Thermal correlation of the spin-½ anisotropic XY antiferromagnet in a field on the honeycomb lattice at T = 8

The infinite honeycomb lattice has sites A and B in each cell (x,y). The bonds are A–B, A–B(−1,0), A–B(0,−1) and their translates, where a bare letter means cell 0. Each site has Pauli matrices X, Y, Z, and H is the sum of 2 XᵢXⱼ + YᵢYⱼ over bonds and −3 Zᵢ over sites. Bound ⟨X₁X₂⟩, where spin 1 is on A and spin 2 is on B, in any equilibrium state at temperature T = 8 that has all of H's symmetries.

Bounds are rounded outwards (lower ones down, upper ones up), unless marked "about". Gaps come from the printed numbers.

In equilibrium no local operator a can lower the free energy, which gives the energy–entropy balance ⟨a†[H,a]⟩/T ≥ ⟨a†a⟩ ln(⟨a†a⟩/⟨aa†⟩). The right side is convex, and so at least its tangent (1 + t)⟨a†a⟩ − c⟨aa†⟩ whenever c ≥ eᵗ.

Number the nearby sites 3 = B(−1,0), 4 = B(0,−1), 5 = A(1,0), 6 = A(0,1). Then [H, X₁] = −2iZ₁Y₂ − 2iZ₁Y₃ − 2iZ₁Y₄ − 6iY₁ and [H, Z₁] = −4iY₁X₂ + 2iX₁Y₂ − 4iY₁X₃ + 2iX₁Y₃ − 4iY₁X₄ + 2iX₁Y₄, and so on. Symmetry, with complex conjugation, reduces the averages needed below to m₁ = ⟨X₁X₂⟩, m₂ = ⟨Z₁⟩, m₃ = ⟨Z₁Z₂⟩, m₄ = ⟨Y₁Y₂⟩, m₅ = ⟨Z₁Y₂Y₃⟩, m₆ = ⟨Y₁Y₂Z₃⟩, m₇ = ⟨Z₁X₂X₃⟩, m₈ = ⟨X₂X₃⟩, m₉ = ⟨X₁X₂Z₃⟩ and m₁₀ = ⟨Y₂Y₃⟩. Each inequality is scaled to whole numbers.

For a lower bound:
a = Z₂ + Y₁Y₂ + Z₁ − Z₁Z₂ has ⟨a†a⟩ = 4 + 2m₁ − 4m₂ + 2m₃, ⟨aa†⟩ = 4 + 2m₁ − 4m₂ + 2m₃ and ⟨a†[H,a]⟩ = −40m₁ + 8m₂ − 24m₄ + 8m₅ + 16m₆ + 16m₇ − 32m₈ + 32m₉, and with t = 0, c = 1 gives −5m₁ + m₂ − 3m₄ + m₅ + 2m₆ + 2m₇ − 4m₈ + 4m₉ ≥ 0.
a = X₂ + X₁ + iY₁Z₂ + iZ₁Y₂ has ⟨a†a⟩ = 4 + 4m₁ − 4m₃ + 4m₄, ⟨aa†⟩ = 4 + 4m₁ + 4m₃ − 4m₄ and ⟨a†[H,a]⟩ = −8 − 40m₁ + 8m₃ − 24m₄ − 32m₈ − 16m₁₀, and with t = −1/8, c = 23/26 gives −25 − 129m₁ + 209m₃ − 261m₄ − 104m₈ − 52m₁₀ ≥ 0.
a = X₂ − X₁Z₂ + iY₁Z₂ + iZ₁Y₂ has ⟨a†a⟩ = 4 + 2m₁ + 2m₂ − 2m₃ + 2m₄, ⟨aa†⟩ = 4 + 2m₁ − 2m₂ + 2m₃ − 2m₄ and ⟨a†[H,a]⟩ = 8 − 36m₁ + 12m₂ + 4m₃ − 14m₄ − 8m₆ − 16m₇ − 32m₈ − 16m₉ − 8m₁₀, and with t = 1/2, c = 5/3 gives 20 − 50m₁ − 58m₂ + 82m₃ − 97m₄ − 12m₆ − 24m₇ − 48m₈ − 24m₉ − 12m₁₀ ≥ 0.
a = Z₂ − iX₁Y₂ − iY₁X₂ + Z₁ has ⟨a†a⟩ = 4 − 4m₁ + 4m₃ + 4m₄, ⟨aa†⟩ = 4 + 4m₁ + 4m₃ − 4m₄ and ⟨a†[H,a]⟩ = 8 − 40m₁ + 48m₂ + 8m₃ − 8m₄ + 32m₈ − 16m₁₀, and with t = 3/2, c = 9/2 gives 9 + 23m₁ + 6m₂ + 9m₃ − 29m₄ + 4m₈ − 2m₁₀ ≥ 0.
a = Z₂ − iX₁Y₂ + iY₁X₂ − Z₁ has ⟨a†a⟩ = 4 − 4m₁ − 4m₃ − 4m₄, ⟨aa†⟩ = 4 + 4m₁ − 4m₃ + 4m₄ and ⟨a†[H,a]⟩ = 24 − 56m₁ − 24m₃ − 40m₄ + 32m₈ + 16m₁₀, and with t = 3/2, c = 9/2 gives 11 + 21m₁ − 11m₃ + 23m₄ + 4m₈ + 2m₁₀ ≥ 0.
Added with weights 31, 1, 5, 44, 92, these make 1483 + 2410m₁ + 5m₂ + 3m₃ + m₄ + 31m₅ + 2m₆ − 58m₇ + 76m₈ + 4m₉ − 16m₁₀ ≥ 0. As no m exceeds 1 in size, m₁ ≥ −1679/2410, about −0.697.

For an upper bound:
a = 1 − Z₂ − iX₁Y₂ − Z₁ has ⟨a†a⟩ = 4 + 2m₁ − 4m₂ + 2m₃ − 2m₄, ⟨aa†⟩ = 4 − 2m₁ − 4m₂ + 2m₃ + 2m₄ and ⟨a†[H,a]⟩ = −4 − 26m₁ + 14m₂ − 4m₃ − 16m₄ − 4m₅ + 8m₇ − 16m₈ + 8m₁₀, and with t = 1/4, c = 9/7 gives −10 − 233m₁ + 45m₂ − 12m₃ + 86m₄ − 14m₅ + 28m₇ − 56m₈ + 28m₁₀ ≥ 0.
a = −iY₂ − X₁Z₂ + iY₁Z₂ − iZ₁Y₂ has ⟨a†a⟩ = 4 + 4m₂, ⟨aa†⟩ = 4 − 4m₁ and ⟨a†[H,a]⟩ = 4 − 56m₁ + 12m₂ + 8m₃ − 20m₄ − 8m₆ + 16m₇ + 16m₈ − 32m₉, and with t = 1/4, c = 9/7 gives 9 − 170m₁ − 49m₂ + 14m₃ − 35m₄ − 14m₆ + 28m₇ + 28m₈ − 56m₉ ≥ 0.
a = Z₂ + iX₁Y₂ − Y₁Y₂ − Z₁Z₂ has ⟨a†a⟩ = 4 − 4m₂, ⟨aa†⟩ = 4 − 4m₁ and ⟨a†[H,a]⟩ = −20 − 56m₁ + 28m₂ − 8m₃ − 20m₄ + 8m₆ − 16m₇ + 16m₈ + 32m₉, and with t = −1/4, c = 11/14 gives −33 − 142m₁ + 91m₂ − 14m₃ − 35m₄ + 14m₆ − 28m₇ + 28m₈ + 56m₉ ≥ 0.
a = −iY₂ − X₁Z₂ + iY₁Z₂ has ⟨a†a⟩ = 3 + 2m₁ + 2m₂, ⟨aa†⟩ = 3 − 2m₁ − 2m₂ and ⟨a†[H,a]⟩ = 4 − 34m₁ + 12m₂ − 8m₄ − 4m₅ − 8m₆ + 8m₇ − 16m₈ − 16m₉, and with t = 1/2, c = 5/3 gives 12 − 127m₁ − 58m₂ − 12m₄ − 6m₅ − 12m₆ + 12m₇ − 24m₈ − 24m₉ ≥ 0.
Stationarity, ⟨[H, X₁Y₂]⟩ = 0, gives −3m₁ − m₂ + 3m₄ + 2m₅ − 4m₇ = 0.
Added with weights 2, 3, 3, 3, 25, these make −56 − 1858m₁ + 17m₂ − 24m₃ + m₄ + 4m₅ − 36m₆ − 8m₇ − 16m₈ − 72m₉ + 56m₁₀ ≥ 0. As no m exceeds 1 in size, m₁ ≤ 89/929, about 0.096.

Imposing this for every a on k connected sites, at 12 equally spaced t up to ±1.375, with stationarity and positive density matrices on k + 1 sites, is a semidefinite program. Gaps are relative to the size of the last interval's midpoint, −0.265.
k | shapes of k sites | unknown averages | m₁ ≥ | m₁ ≤ | gap | time
1 | 1 | 4 | −1.000 | 0.181 | 446% | 0.1 s
2 | 1 | 12 | −0.561 | −0.046 | 194% | 0.2 s
3 | 1 | 74 | −0.419 | −0.111 | 116% | 2 s

At k = 3, the range is [−0.840, 0.840] without the balance inequalities, [−0.786, −0.101] with only the negative t, [−0.424, −0.094] with only the positive t, and [−0.434, −0.108] with four t up to ±1.125. Leaving out stationarity gives [−0.433, −0.100]. At other temperatures, with the t spaced to suit, it is [−0.074, −0.053] at T = 32, [−0.173, −0.086] at T = 16, [−0.723, −0.113] at T = 4 and [−0.810, −0.092] at T = 2.